Casimir bounds for a Heisenberg magnet in a field on a graph of five sites and five bonds

Site i has spin sᵢ and spin vector Sᵢ (ħ = 1). Enclose the lowest eigenvalue E₀ of
  H = S₁·S₂ + S₂·S₃ + S₂·S₄ + S₃·S₄ + S₄·S₅ − 3Σᵢ Sᵢᶻ, with all spins 1

Bounds are rounded outwards (lower ones down, upper ones up). Percentages come from the rounded numbers as printed.

Giving each term its own lowest eigenvalue, E₀ ≥ −25. Larger blocks can do better, and the addition of angular momenta solves some of them.

If the spins of two groups of sites add up to p ≥ q, the scalar product of their spin vectors is at least −q(p + 1). Two groups of sites whose spins add up to p and q have, at total spin S, a scalar product of at least [S(S+1) − p(p+1) − q(q+1)]/2. When a block's field μ equals one of its allowed values of S, S(S+1)/2 − μS is least there. Allowing single bonds to take shares of the field, write H as the sum of the left sides in
  2(−S₁ᶻ) ≥ −2
  −S₅ᶻ ≥ −1
  S₁·S₂ − (S₁ + S₂)ᶻ ≥ (2 − 2·2)/2 − 1 = −2
  S₂·S₃ − 2(S₂ + S₃)ᶻ ≥ (6 − 2·2)/2 − 4 = −3
  S₂·S₄ ≥ −1·2 = −2
  S₃·S₄ − (S₃ + S₄)ᶻ ≥ −2
  S₄·S₅ − 2(S₄ + S₅)ᶻ ≥ −3
The shared terms add up: −2 − 1 = −3 for S₁ᶻ; −1 − 1·2 = −3 for S₅ᶻ, S₂ᶻ, S₄ᶻ; −1·2 − 1 = −3 for S₃ᶻ. So E₀ ≥ −15.

Allowing stars (a site with some of its neighbours), write H as the sum of the left sides in
  −S₁ᶻ ≥ −1
  −S₅ᶻ ≥ −1
  (1/2)[S₂·S₄ − (S₂ + S₄)ᶻ] ≥ (1/2)[(2 − 2·2)/2 − 1] = −1
  (3/4)[S₂·(S₁ + S₃) − 2(S₁ + S₂ + S₃)ᶻ] ≥ (3/4)[(6 − 2 − 6)/2 − 4] = −15/4
  (1/4)[S₂·(S₁ + S₄) − 2(S₁ + S₂ + S₄)ᶻ] ≥ (1/4)[(6 − 2 − 6)/2 − 4] = −5/4
  (1/4)S₃·(S₂ + S₄) ≥ −(1/4)·1·3 = −3/4
  (1/4)[S₄·(S₂ + S₅) − 2(S₂ + S₄ + S₅)ᶻ] ≥ −5/4
  (3/4)[S₄·(S₃ + S₅) − 2(S₃ + S₄ + S₅)ᶻ] ≥ −15/4
Here −1 − (3/4)·2 − (1/4)·2 = −3 for S₁ᶻ; −1 − (1/4)·2 − (3/4)·2 = −3 for S₅ᶻ; 1/2 + 1/4 + 1/4 = 1 for S₂·S₄; −1/2 − (3/4)·2 − (1/4)·2 − (1/4)·2 = −3 for S₂ᶻ; −1/2 − (1/4)·2 − (1/4)·2 − (3/4)·2 = −3 for S₄ᶻ; 3/4 + 1/4 = 1 for S₁·S₂, S₂·S₃; −(3/4)·2 − (3/4)·2 = −3 for S₃ᶻ; 1/4 + 3/4 = 1 for S₃·S₄, S₄·S₅. So E₀ ≥ −55/4 = −13.75.

Over all pairs of a group with total spin S, Σ Sᵢ·Sⱼ = [S(S+1) − Σ sᵢ(sᵢ+1)]/2. Allowing fully connected groups, write H as the sum of the left sides in
  −S₁ᶻ ≥ −1
  (3/5)(−S₅ᶻ) ≥ −3/5
  (2/5)[S₁·S₂ − 2(S₁ + S₂)ᶻ] ≥ (2/5)[(6 − 2·2)/2 − 4] = −6/5
  (2/5)[S₄·S₅ − 2(S₄ + S₅)ᶻ] ≥ −6/5
  (2/5)[S₂·(S₁ + S₃) − 3(S₁ + S₂ + S₃)ᶻ] ≥ (2/5)[(12 − 2 − 6)/2 − 9] = −14/5
  (1/5)S₂·(S₁ + S₄) ≥ −(1/5)·1·3 = −3/5
  (1/5)[S₄·(S₂ + S₅) − 2(S₂ + S₄ + S₅)ᶻ] ≥ (1/5)[(6 − 2 − 6)/2 − 4] = −1
  (2/5)[S₄·(S₃ + S₅) − 3(S₃ + S₄ + S₅)ᶻ] ≥ −14/5
  (3/5)[S₂·S₃ + S₂·S₄ + S₃·S₄ − (S₂ + S₃ + S₄)ᶻ] ≥ (3/5)[(2 − 3·2)/2 − 1] = −9/5
Here −1 − (2/5)·2 − (2/5)·3 = −3 for S₁ᶻ; −3/5 − (2/5)·2 − (1/5)·2 − (2/5)·3 = −3 for S₅ᶻ; 2/5 + 2/5 + 1/5 = 1 for S₁·S₂; −(2/5)·2 − (2/5)·3 − (1/5)·2 − 3/5 = −3 for S₂ᶻ; 2/5 + 1/5 + 2/5 = 1 for S₄·S₅; −(2/5)·2 − (1/5)·2 − (2/5)·3 − 3/5 = −3 for S₄ᶻ; 2/5 + 3/5 = 1 for S₂·S₃, S₃·S₄; −(2/5)·3 − (2/5)·3 − 3/5 = −3 for S₃ᶻ; 1/5 + 1/5 + 3/5 = 1 for S₂·S₄. So E₀ ≥ −13.

For an upper bound, take the state with
  S₁ + S₃ + S₄ (spin 3) and S₂ coupled to spin 2 up, with scalar product −4 and ⟨S₁ᶻ⟩ = ⟨S₃ᶻ⟩ = ⟨S₄ᶻ⟩ = 8/9, ⟨S₂ᶻ⟩ = −2/3
  S₅ᶻ = 1
In a group of sites at its largest spin p, Sᵢ acts as sᵢ/p times the group's spin, and an inner bond gives sᵢsⱼ. The moments follow from a rule: if spins p and q are coupled to total spin S with Sᶻ = S, the first has the mean z component [S(S+1) + p(p+1) − q(q+1)]/(2S + 2). A bond between separate factors of the state gives ⟨Sᵢᶻ⟩⟨Sⱼᶻ⟩. This gives ⟨H⟩ = −4/3 − 4/3 − 4/3 + 1 + 8/9 − 3·3 = −100/9 ≤ −11.1111.

Hence −13 ≤ E₀ ≤ −11.1111, a gap of 17% of the trial energy's depth below the spectrum's mean (at 0). Numerically (uncertified) E₀ ≈ −11.5289, so the lower bound has 78% of the slack.